Density-matrix bounds for HNP⁻ as P–N–H bends, (10e, 8o)

The model geometry is Cs, with these bond lengths in Å: P–N 1.65; N–H 1.04. Angle: H–N–P 108°. From there the angle P–N–H is set to θ = 90°, 105°, 120°, 135°, 150° and 165°. At each point H is the Coulomb Hamiltonian of 10 electrons in the 8 natural orbitals of a ¹A′ CASSCF/def2-SVP solution, with 7 inner orbitals (6 a′, 1 a″) kept full. This finite model is defined by its integrals in double precision, and its lower bounds say nothing about the continuum.

Orbitals at 105° (Cs labels; main atomic weights):
1 (a′): mainly s; N 2s 44%, P 3s 40%
2 (a′): mixed; P 3s 44%, N 2s 26%
3 (a′): σ(N–H); N 2p 55%, H 1s 33%
4 (a′): σ(P–N); N 2p 58%, P 3p 30%
5 (a″): π(P–N); N 2p 62%, P 3p 37%
6 (a″): π*(P–N); P 3p 59%, N 2p 38%
7 (a′): σ*(P–N); P 3p 47%, N 2p 26%
8 (a′): σ*(N–H); H 1s 52%, N 2p 30%

E(θ) is H's lowest singlet eigenvalue, in millihartree (mEh) from −395.511 hartree. The correlation energy will mean its depth below the restricted Hartree–Fock solution of H that is reached from Φ, the closed-shell determinant of these orbitals with most weight in that state. How do the lower bounds hold up along this path, and do MP2 or coupled cluster fall below them?

Energy bounds are rounded outwards (lower ones down, upper ones up), and MP2, CCSD and CCSD(T) energies towards E. The bounds' gaps, and the percentages that follow, come from the printed numbers.

⟨H⟩ is linear in the one- and two-electron density matrices (the moments), so its minimum under conditions that every state obeys is a lower bound, here certified in interval arithmetic. The minimizing moments are called the optimum. With annihilators a, occupations n = a†a and their total N, ⟨B†B⟩ ≥ 0 for any linear combination B of monomials aa (D), a†a† (Q) or a†a (G). For aaa (T1) or a†aa (T2), the three-electron terms cancel in ⟨B†B + BB†⟩ ≥ 0. The moments are spin-invariant, and obey the sum rules ⟨X(N − 10)⟩ = ⟨XS_z⟩ = 0 for X = 1 or a†a.

Full CI gives the trial state Ψ (¹A′), which is numerically exact, so the gaps below are the lower bounds' own slack.
θ | natural occupations | weight of Φ | correlation energy | E ≤
90° | 2.00 1.99 1.97 1.97 1.92 0.09 0.03 0.03 | 0.93 | 108 | −97.459
105° | 2.00 2.00 1.97 1.97 1.92 0.09 0.03 0.03 | 0.93 | 106 | −106.130
120° | 2.00 2.00 1.97 1.97 1.91 0.09 0.03 0.03 | 0.93 | 105 | −102.120
135° | 2.00 2.00 1.97 1.97 1.91 0.09 0.03 0.03 | 0.93 | 104 | −88.343
150° | 2.00 2.00 1.97 1.97 1.91 0.10 0.03 0.02 | 0.93 | 103 | −69.022
165° | 2.00 2.00 1.98 1.97 1.91 0.10 0.03 0.02 | 0.93 | 101 | −50.275

Lower bounds, with each gap as a share of the correlation energy:
θ | DQ | DQG | DQG+T1 | DQG+T1+T2
90° | −549 (418%) | −105.78 (7.7%) | −102.56 (4.7%) | −97.957 (0.46%)
105° | −537 (406%) | −114.70 (8.1%) | −111.23 (4.8%) | −106.614 (0.46%)
120° | −521 (399%) | −111.10 (8.6%) | −107.28 (4.9%) | −102.595 (0.45%)
135° | −497 (393%) | −97.88 (9.2%) | −93.56 (5.0%) | −88.814 (0.45%)
150° | −468 (387%) | −79.15 (9.8%) | −74.26 (5.1%) | −69.487 (0.45%)
165° | −437 (383%) | −60.99 (11%) | −55.48 (5.2%) | −50.719 (0.44%)
mean seconds | 0.2 | 0.4 | 0.8 | 6.9

Next is the DQG optimum, uncertified. An eigenvalue is the least value of a condition's mean square over B with coefficients of norm 1 (– if above −10⁻⁵).
θ | DQG gap | largest difference from Ψ's occupations | T1 eigenvalue | T2 eigenvalue | gap closed by T1
90° | 8.321 | 0.015 | −0.0044 | −0.0066 | 39%
105° | 8.57 | 0.015 | −0.0049 | −0.0071 | 40%
120° | 8.98 | 0.016 | −0.0051 | −0.0074 | 43%
135° | 9.537 | 0.017 | −0.0052 | −0.0079 | 45%
150° | 10.128 | 0.018 | −0.0053 | −0.0084 | 48%
165° | 10.715 | 0.018 | −0.0055 | −0.0087 | 51%

At 105°, Ψ has the leading weights |22222000⟩ 0.929, |22220200⟩ 0.030, |22211110⟩ 0.012 (digits are occupations of that point's natural orbitals, in order). The DQG optimum violates T2, for example on orbitals 3 [σ(N–H)], 4 [σ(P–N)], 7 [σ*(P–N)] and 8 [σ*(N–H)]. Take B₁ = a†₇↑a₈↑a₄↑ and B₂ = a†₇↑a₈↑a₃↑ (braces are anticommutators).
rounded mean of | Ψ | DQG
{B₁†, B₁} = n₄↑(1−n₇↑)n₈↑ + (1−n₄↑)n₇↑(1−n₈↑) = n₇↑ − n₄↑n₇↑ + n₄↑n₈↑ − n₇↑n₈↑ | 0.0242 | 0.0236
{B₂†, B₂} = n₃↑(1−n₇↑)n₈↑ + (1−n₃↑)n₇↑(1−n₈↑) | 0.0032 | 0.0006
{B₁†, B₂} = [(1−n₇↑)n₈↑ − n₇↑(1−n₈↑)]a†₄↑a₃↑ = −(n₇↑ − n₈↑)a†₄↑a₃↑ | 0.0067 | 0.0071
In the last column the cross term's size exceeds the Cauchy–Schwarz limit √(0.0236×0.0006) = 0.0038. For B = B₁ − 3B₂, ⟨B†B + BB†⟩ = 0.0236 + 9×0.0006 − 6×0.0071 = −0.0136, against 0.0128 in Ψ. Alone, this 2×2 block gives E ≥ −114.54, closing 1.9% of the gap.

That optimum also violates T1, for example on orbitals 3 [σ(N–H)], 4 [σ(P–N)] and 8 [σ*(N–H)]. For B = a₈↑a₄↑a₃↑, {B†, B} = n₃↑n₄↑n₈↑ + (1−n₃↑)(1−n₄↑)(1−n₈↑) = 1 − n₃↑ − n₄↑ − n₈↑ + n₃↑n₄↑ + n₃↑n₈↑ + n₄↑n₈↑ has the mean 0.0007 in Ψ, but −0.0010 in that optimum. Alone, this inequality gives E ≥ −114.63, closing 0.8% of the gap.

At 165°, where the DQG gap is largest in mEh, Ψ has the leading weights |22222000⟩ 0.926, |22220200⟩ 0.036, |22211110⟩ 0.0097. The DQG optimum violates T2, for example on orbitals 4 [σ(P–N)], 5 [π(P–N)], 6 [π*(P–N)] and 7 [σ*(P–N, N–H)]. Take B₁ = a†₄↓a₅↑a₄↑ and B₂ = a†₆↓a₇↑a₄↑.
rounded mean of | Ψ | DQG
{B₁†, B₁} = n₄↑(1−n₄↓)n₅↑ + (1−n₄↑)n₄↓(1−n₅↑) = n₄↓ − n₄↑n₄↓ + n₄↑n₅↑ − n₄↓n₅↑ | 0.0053 | 0.0045
{B₂†, B₂} = n₄↑(1−n₆↓)n₇↑ + (1−n₄↑)n₆↓(1−n₇↑) | 0.0037 | −0.0005
{B₁†, B₂} = [n₄↑ + (1−n₄↑)]a†₅↑a†₆↓a₇↑a₄↓ = a†₅↑a†₆↓a₇↑a₄↓ | 0.0012 | 0.0029
The last column's −0.0005 for B₂ is already impossible, and the cross term makes it worse. For B = B₁ − 2B₂, ⟨B†B + BB†⟩ = 0.0045 − 4×0.0005 − 4×0.0029 = −0.0091, against 0.0153 in Ψ. Alone, this 2×2 block gives E ≥ −60.95, closing 0.4% of the gap.

That optimum also violates T1, for example on orbitals 3 [σ(N–H)], 4 [σ(P–N)] and 7 [σ*(P–N, N–H)]. Take B₁ = a₇↑a₄↓a₄↑ and B₂ = a₇↑a₄↑a₃↓.
rounded mean of | Ψ | DQG
{B₁†, B₁} = n₄↑n₄↓n₇↑ + (1−n₄↑)(1−n₄↓)(1−n₇↑) = 1 − n₄↑ − n₄↓ − n₇↑ + n₄↑n₄↓ + n₄↑n₇↑ + n₄↓n₇↑ | 0.0037 | 0.0006
{B₂†, B₂} = n₃↓n₄↑n₇↑ + (1−n₃↓)(1−n₄↑)(1−n₇↑) | 0.0024 | 0.0000
{B₁†, B₂} = −[n₄↑n₇↑ − (1−n₄↑)(1−n₇↑)]a†₄↓a₃↓ = (1 − n₄↑ − n₇↑)a†₄↓a₃↓ | −0.0010 | −0.0013
In the last column B₂ has a mean square of about zero, which by Cauchy–Schwarz leaves no room for such a cross term. For B = B₁ + B₂, ⟨B†B + BB†⟩ = 0.0006 + 0.0000 − 2×0.0013 = −0.0020, against 0.0041 in Ψ. Alone, this 2×2 block gives E ≥ −60.96, closing 0.3% of the gap.

MP2, CCSD (iterated from the CISD amplitudes) and CCSD(T) are floating-point values for the same H, on the restricted Hartree–Fock solution that Φ relaxes to.
θ | HOMO–LUMO gap (hartree) | MP2 | CCSD | CCSD(T)
90° | 0.58 | −87.6 | −96.07 | −96.57
105° | 0.58 | −94.7 | −104.82 | −105.31
120° | 0.57 | −89.7 | −100.85 | −101.34
135° | 0.56 | −75.1 | −87.11 | −87.59
150° | 0.56 | −55.0 | −67.82 | −68.30
165° | 0.55 | −35.9 | −49.11 | −49.60
All the values shown lie above the upper bounds, and so above E.

One point's lower bound and another's upper bound enclose E(165°) − E(105°), which the trial energies put at 55.855.
conditions | at least | at most | width over that
DQG | −60.99 − (−106.130) = 45.14 | −50.275 − (−114.70) = 64.425 | 35%
DQG+T1 | −55.48 − (−106.130) = 50.65 | −50.275 − (−111.23) = 60.955 | 18%
DQG+T1+T2 | −50.719 − (−106.130) = 55.411 | −50.275 − (−106.614) = 56.339 | 1.7%
DQG+T1+T2 proves that 105° is the lowest of these points in this orbital space, whereas DQG+T1 cannot rule out 120°.